Both bounds from the moments of r₁₂: masses 3/2 and 1 with the repulsion e^(−r/4)/(2r)

In the 3D continuum, two particles around a fixed centre have, in scaled units,
H = p₁²/3 + p₂²/2 − 1/r₁ − 1/r₂ + V, with V = e^(−r₁₂/4)/(2r₁₂).
Bound the lowest energy E.

Final and intermediate bounds are rounded outwards (lower ones down, upper ones up), with their terms rounded in the safe direction and Δ down. Gaps come from the printed bounds.

1. The bare state. Without V the ground state is φ = exp(−3r₁/2 − r₂), at −5/4, and the next level is 3/8 higher. That alone gives E ≥ −1.25. Convolving the two clouds gives u = r₁₂ the density −(20.736u − 12.96u²)e^(−2u) + (20.736u + 8.64u²)e^(−3u), so
⟨u⟩ = 1.852, ⟨u²⟩ = 13/3, ⟨u³⟩ = 27491/2250, ⟨u⁴⟩ = 725/18;
⟨ue^(u/4)⟩ ≈ 3.45331, ⟨u²e^(u/4)⟩ ≈ 9.17909, ⟨u³e^(u/4)⟩ ≈ 29.3852, ⟨u⁴e^(u/4)⟩ ≈ 109.991, ⟨u⁵e^(u/4)⟩ ≈ 471.401;
⟨e^(−u/4)/u⟩ = 11456/21125, ⟨e^(−u/4)⟩ ≈ 0.646104, ⟨ue^(−u/4)⟩ ≈ 1.06595, ⟨u²e^(−u/4)⟩ ≈ 2.22645, ⟨u³e^(−u/4)⟩ ≈ 5.60855.

2. Lower bounds. For any f(u), write ⟨f⟩φ as fφ plus a part orthogonal to φ. A state's overlap with the first is limited by its ⟨V⟩, and with the second by its excitation energy, through Cauchy–Schwarz. So E ≥ −5/4 + Δ whenever 0 < Δ < 3/8 and ⟨f⟩²/Δ ≥ ⟨f²/V⟩ + Var f/(3/8 − Δ).
f = 1 is Bazley's choice: ⟨1/V⟩ ≤ 6.9067 allows Δ = 0.1447, so E ≥ −1.1053.
f = 1 − 0.19u: f² = 1 − 0.38u + 0.0361u², ⟨f⟩ ≥ 0.64812, ⟨f²/V⟩ ≤ 2.0522 and Var f ≤ 0.03262. As 0.64812²/0.1886 ≥ 2.0522 + 0.03262/(3/8 − 0.1886), E ≥ −1.0614.
f = 1 − 0.3u + 0.025u²: f² = 1 − 0.6u + 0.14u² − 0.015u³ + 0.000625u⁴, ⟨f⟩ ≥ 0.55273, ⟨f²/V⟩ ≤ 1.4091 and Var f ≤ 0.03186. As 0.55273²/0.1928 ≥ 1.4091 + 0.03186/(3/8 − 0.1928), E ≥ −1.0572.

3. Upper bounds. The trial state g(u)φ lies ⟨(5/6)g′² + Vg²⟩/⟨g²⟩ above −5/4.
g = 1: E ≤ −5/4 + 0.27115 ≤ −0.9788.
g = 1 + 0.3u: g² = 1 + 0.6u + 0.09u² and g′² = 0.09, so E ≤ −5/4 + (0.075 + 0.51295)/2.5012 ≤ −1.0149.
g = 1 + 0.2u + 0.03u²: g² = 1 + 0.4u + 0.1u² + 0.012u³ + 0.0009u⁴ and g′² = 0.04 + 0.024u + 0.0036u², so E ≤ −5/4 + (0.08338 + 0.46955)/2.3570 ≤ −1.0154.

Result: −1.0572 ≤ E ≤ −1.0154. Relative to the trial energy's rise above step 1, 0.2346, the gaps are 38.3% (constant f), 19.6% (linear f) and 17.8% (quadratic f).

Second case. Two particles around a fixed centre have, in scaled units,
H = p₁²/3 + p₂²/2 − 1/r₁ − 1/r₂ + V, with V = e^(−r₁₂/4)/(3r₁₂).

1. The bare state. Without V the ground state is φ = exp(−3r₁/2 − r₂), at −5/4, and the next level is 3/8 higher. That alone gives E ≥ −1.25. Convolving the two clouds gives u = r₁₂ the density −(20.736u − 12.96u²)e^(−2u) + (20.736u + 8.64u²)e^(−3u), so
⟨u⟩ = 1.852, ⟨u²⟩ = 13/3, ⟨u³⟩ = 27491/2250, ⟨u⁴⟩ = 725/18;
⟨ue^(u/4)⟩ ≈ 3.453305, ⟨u²e^(u/4)⟩ ≈ 9.179095, ⟨u³e^(u/4)⟩ ≈ 29.38521, ⟨u⁴e^(u/4)⟩ ≈ 109.9913, ⟨u⁵e^(u/4)⟩ ≈ 471.4012;
⟨e^(−u/4)/u⟩ = 11456/21125, ⟨e^(−u/4)⟩ ≈ 0.6461045, ⟨ue^(−u/4)⟩ ≈ 1.065947, ⟨u²e^(−u/4)⟩ ≈ 2.226450, ⟨u³e^(−u/4)⟩ ≈ 5.608555.

2. Lower bounds. Now E ≥ −5/4 + Δ whenever 0 < Δ < 3/8 and ⟨f⟩²/Δ ≥ ⟨f²/V⟩ + Var f/(3/8 − Δ).
f = 1 is Bazley's choice: ⟨1/V⟩ ≤ 10.360 allows Δ = 0.0965, so E ≥ −1.1535.
f = 1 − 0.2u: f² = 1 − 0.4u + 0.04u², ⟨f⟩ ≥ 0.6296, ⟨f²/V⟩ ≤ 2.8713 and Var f ≤ 0.03614. As 0.6296²/0.1312 ≥ 2.8713 + 0.03614/(3/8 − 0.1312), E ≥ −1.1188.
f = 1 − 0.36u + 0.035u²: f² = 1 − 0.72u + 0.1996u² − 0.0252u³ + 0.001225u⁴, ⟨f⟩ ≥ 0.48494, ⟨f²/V⟩ ≤ 1.5460 and Var f ≤ 0.03777. As 0.48494²/0.1379 ≥ 1.5460 + 0.03777/(3/8 − 0.1379), E ≥ −1.1121.

3. Upper bounds. The trial state g(u)φ lies ⟨(5/6)g′² + Vg²⟩/⟨g²⟩ above −5/4.
g = 1: E ≤ −5/4 + 0.18077 ≤ −1.0692.
g = 1 + 0.2u: g² = 1 + 0.4u + 0.04u² and g′² = 0.04, so E ≤ −5/4 + (0.03334 + 0.28113)/1.9141 ≤ −1.0857.
A quadratic term would gain less than 0.0003 (uncertified).

Result: −1.1121 ≤ E ≤ −1.0857. Relative to the trial energy's rise above step 1, 0.1643, the gaps are 41.3% (constant f), 20.1% (linear f) and 16.1% (quadratic f).

Third case. Two particles around a fixed centre have, in scaled units,
H = p₁²/3 + p₂²/2 − 1/r₁ − 1/r₂ + V, with V = e^(−r₁₂/4)/(4r₁₂).

1. The bare state. As in the last case.

2. Lower bounds. Now E ≥ −5/4 + Δ whenever 0 < Δ < 3/8 and ⟨f⟩²/Δ ≥ ⟨f²/V⟩ + Var f/(3/8 − Δ).
f = 1 is Bazley's choice: ⟨1/V⟩ ≤ 13.814 allows Δ = 0.07239, so E ≥ −1.17761.
f = 1 − 0.21u: f² = 1 − 0.42u + 0.0441u², ⟨f⟩ ≥ 0.61108, ⟨f²/V⟩ ≤ 3.5759 and Var f ≤ 0.03985. As 0.61108²/0.10035 ≥ 3.5759 + 0.03985/(3/8 − 0.10035), E ≥ −1.14965.
f = 1 − 0.38u + 0.038u²: f² = 1 − 0.76u + 0.2204u² − 0.02888u³ + 0.001444u⁴, ⟨f⟩ ≥ 0.46090, ⟨f²/V⟩ ≤ 1.8314 and Var f ≤ 0.04042. As 0.46090²/0.10716 ≥ 1.8314 + 0.04042/(3/8 − 0.10716), E ≥ −1.14284.

3. Upper bounds. The trial state g(u)φ lies ⟨(5/6)g′² + Vg²⟩/⟨g²⟩ above −5/4.
g = 1: E ≤ −5/4 + 0.13558 = −1.11442.
g = 1 + 0.13u: g² = 1 + 0.26u + 0.0169u² and g′² = 0.0169, so E ≤ −5/4 + (0.01409 + 0.18208)/1.5547 ≤ −1.12382.
A quadratic term would gain less than 0.0003 (uncertified).

Result: −1.14284 ≤ E ≤ −1.12382. Relative to the trial energy's rise above step 1, 0.12618, the gaps are 42.6% (constant f), 20.5% (linear f) and 15.1% (quadratic f).